IMS localization for one electron and a row of nuclei

(a) One electron has H = −∇² − Σ2Zᵢ/rᵢ in Rydberg units, with fixed charges Z = (3, 3) on a line at x = (0, 8). Enclose its lowest energy E₀, without the nuclei's repulsion.
(b) As in (a), with x = (0, 12).
(c) As in (a), with x = (0, 20).

Bounds are rounded outwards (lower ones down, upper ones up), and each ramp's cost is rounded up. Percentage gaps come from the rounded numbers as printed.

(a) Sharing the kinetic energy in proportion to the charges gives the united atom's energy. The united atom gives E₀ ≥ −(3 + 3)² = −36. To use the distances, write H = ΣJHJ − Σ|∇J|² for cut-offs J on overlapping slabs, with ΣJ² = 1. A cosine ramp of width w costs π²/(4w²) < 5/(2w²), and a slab pays for its narrower ramp. With the kinetic energy a slab's own nucleus gives at least −Z², and each other one at least −2Z over its distance from the slab.

With the ramp on [3, 5], the slabs give
  around x = 0: −9 − 2 − 5/8 = −93/8 > −11.63
  around x = 8: −9 − 2 − 5/8 = −93/8 > −11.63
and E₀ is at least the least of these.

The 1s state of charge Z has ⟨1/r⟩ = 1/R − (1/R + Z)e^(−2ZR) about a point at distance R. The 1s state at x = 0 gives E₀ ≤ −9 − 3/4 + 75e^(−48)/4 < −9.74.

So −11.63 ≤ E₀ ≤ −9.74, a gap of 19% of the upper bound's size.

(b) The united atom gives E₀ ≥ −(3 + 3)² = −36.

With the ramp on [4, 8], the slabs give
  around x = 0: −9 − 3/2 − 5/32 = −341/32 > −10.66
  around x = 12: −9 − 3/2 − 5/32 = −341/32 > −10.66
and E₀ is at least the least of these.

The 1s state at x = 0 gives E₀ ≤ −9 − 1/2 + 37e^(−72)/2 < −9.49.

So −10.66 ≤ E₀ ≤ −9.49, a gap of 12% of the upper bound's size.

(c) The united atom gives E₀ ≥ −(3 + 3)² = −36.

With the ramp on [8, 12], the slabs give
  around x = 0: −9 − 3/4 − 5/32 = −317/32 > −9.91
  around x = 20: −9 − 3/4 − 5/32 = −317/32 > −9.91
and E₀ is at least the least of these.

The 1s state at x = 0 gives E₀ ≤ −9 − 3/10 + 183e^(−120)/10 < −9.29.

So −9.91 ≤ E₀ ≤ −9.29, a gap of 6.7% of the upper bound's size.